Cutting a C₁₈H₁₄ hydrocarbon with three hexagons into fragments: lower bounds in the Hubbard model

The molecule is C₁₈H₁₄, with the SMILES C=Cc1ccc2cc3ccc(C=C)cc3cc2c1. Its 18 carbons, numbered in that order, have one π orbital each, and the 20 bonds are 1–2–…–13, 14–15–16–17–18, 3–18, 6–17, 8–15 and 11–14. The Hamiltonian is H = −t Σ hᵢⱼ + U Σ nᵢ↑nᵢ↓, where hᵢⱼ = Σσ (c†ᵢσ cⱼσ + h.c.) hops along a bond. Here t = 1 and U = 4, so energies are in units of t.

We bound E₀, the lowest energy of this finite lattice model with 18 π electrons, using interacting pieces of at most six atoms.

Bounds are rounded outwards (lower ones down, upper ones up), unless marked “about”. Gaps and percentages come from the printed numbers.

From above, the best determinant found, which breaks spin symmetry with |n↑ − n↓| up to 0.87, gives −9.220 and a matrix-product state of bond dimension 200 gives E₀ ≤ −11.303, with a hopping energy of −19.3. For a lower bound, put xᵢ = nᵢ − 1 and qᵢ = xᵢ²/2. Since Σxᵢ = 0, the on-site terms equal 4Σqᵢ. If H is cut into pieces, E₀ is at least the sum of their lowest eigenvalues, each taken over all electron numbers N and spins S (Anderson's bound).

Start with the hexagons with linking pieces. A linking piece is a bond that those rings miss, with its neighbours if that makes at most six. Each term is shared equally among those of the five pieces that contain it. Like pieces share a row.

piece | how many | N, S | energy ≥
−(h₁₂ + h₂₃) − (1/2)(h₃₄ + h₃,₁₈) + 4(q₁ + q₂) + 2(q₃ + q₄ + q₁₈) | 2 | 5, 1/2 | −1.857
−(1/2)(h₃₄ + h₃,₁₈ + h₆,₁₇) − (h₄₅ + h₅₆ + h₁₇,₁₈) + 2(q₃ + q₄ + q₆ + q₁₇ + q₁₈) + 4q₅ | 2 | 6, 0 | −3.425
−(h₆₇ + h₇₈ + h₁₅,₁₆ + h₁₆,₁₇) − (1/2)(h₆,₁₇ + h₈,₁₅) + 2(q₆ + q₈ + q₁₅ + q₁₇) + 4(q₇ + q₁₆) | 1 | 6, 0 | −3.634

So E₀ ≥ −2×1.857 − 2×3.425 − 3.634 = −14.198. The pieces' ground states disagree: ⟨h₃₄⟩ is 0.89 in {1, 2, 3, 4, 18} but 1.17 in {3, 4, 5, 6, 17, 18} (the symmetry-averaged trial state has 0.87), and ⟨q₁₄⟩ is 0.050 in {10, 11, 12, 13, 14} but 0.157 in {8, 9, 10, 11, 14, 15} (the trial state has 0.107). Moving a little of a term to the piece where it contributes the higher energy raises the sum.

The next table tunes the shares, then adds a free-electron piece that spans the whole graph (its minimum is −Σ|one-electron levels|), and then lets overlapping pieces trade terms Sᵢ·Sⱼ, xᵢxⱼ and longer hops that cancel in the sum. A piece that lies inside a larger one is dropped.

pieces | how many | atoms in each | equal | tuned | free piece | trades | gap/hopping energy | seconds
bonds | 20 | 2 | −26.03 | −25.87 | −19.53 | −19.53 | 43% | 1.6
stars (an atom and its neighbours) | 16 | 3–4 | −15.60 | −13.45 | −13.45 | −13.36 | 11% | 2.6
connected triples | 28 | 3 | −17.40 | −15.58 | −15.31 | −15.26 | 21% | 4.6
hexagons with linking pieces | 5 | 5–6 | −14.20 | −13.65 | −13.64 | −13.46 | 11% | 4.6
connected sets of four | 44 | 4 | −16.92 | −13.35 | −13.35 | −12.85 | 8.0% | 15
bonds with all their neighbours | 18 | 4–6 | −15.30 | −12.84 | −12.84 | −12.38 | 5.6% | 17

For the bonds with all their neighbours, the three steps remove 62%, 0% and 12% of the equal shares' gap. The stars end above the hexagons with linking pieces, although the latter have up to six atoms. Without the free piece, the tuned bonds do worse than simply dropping U, which gives about −24.18.

Here is a whole certificate on the bonds with all their neighbours, with the shares from the column “tuned” rounded. Six pieces are left with no terms. Copies are images under the twofold symmetry of H. A piece's slack is its mean in the symmetry-averaged trial state less its bound.

piece | copies | N, S | energy ≥ | slack
−h₁₂ − 0.75h₂₃ − 0.2h₃₄ − 0.25h₃,₁₈ + 4q₁ + 4.05q₂ + 1.45q₃ − 0.05q₄ + 0.35q₁₈ | 2 | 5, 1/2 | −1.412 | 0.057
−0.25h₂₃ − 0.8h₃₄ − 0.45h₃,₁₈ − 0.5h₄₅ − 0.05q₂ + 2.45q₃ + 3.55q₄ + 0.5q₅ + 0.7q₁₈ | 2 | 4, 0 or 6, 0 | −1.277 | 0.159
−0.3h₃,₁₈ − 0.35h₆,₁₇ − 0.55h₁₆,₁₇ − 0.75h₁₇,₁₈ + 0.1q₃ − 0.1q₆ + 0.8q₁₆ + 2.75(q₁₇ + q₁₈) | 2 | 4, 0 or 6, 0 | −1.262 | 0.195
−0.5h₄₅ − 0.85h₅₆ − 0.55h₆₇ − 0.35h₆,₁₇ + 0.5q₄ + 3.35q₅ + 3q₆ + 0.75q₇ − 0.05q₁₇ | 2 | 5, 1/2 | −1.458 | 0.202
−0.15(h₅₆ + h₇₈) − 0.3h₆₇ − 0.1h₆,₁₇ + 0.15q₅ + 0.95q₆ + 1.25q₇ + 0.1q₈ | 2 | 5, 1/2 | −0.441 | 0.080
−0.2h₆,₁₇ − 0.1h₁₅,₁₆ − 0.35h₁₆,₁₇ − 0.25h₁₇,₁₈ + 0.05q₆ − 0.05q₁₅ + 1.2q₁₆ + 1.35q₁₇ + 0.2q₁₈ | 2 | 5, 1/2 | −0.585 | 0.089

So E₀ ≥ −2×1.412 − 2×1.277 − 2×1.262 − 2×1.458 − 2×0.441 − 2×0.585 = −12.870. The slacks of all copies add up to 1.564, which is this certificate's gap up to rounding, and 26% of that lies in the piece on {4, 5, 6, 7, 17} and its image. The best entry in the table of all the cuts gives −12.38 ≤ E₀ ≤ −11.303.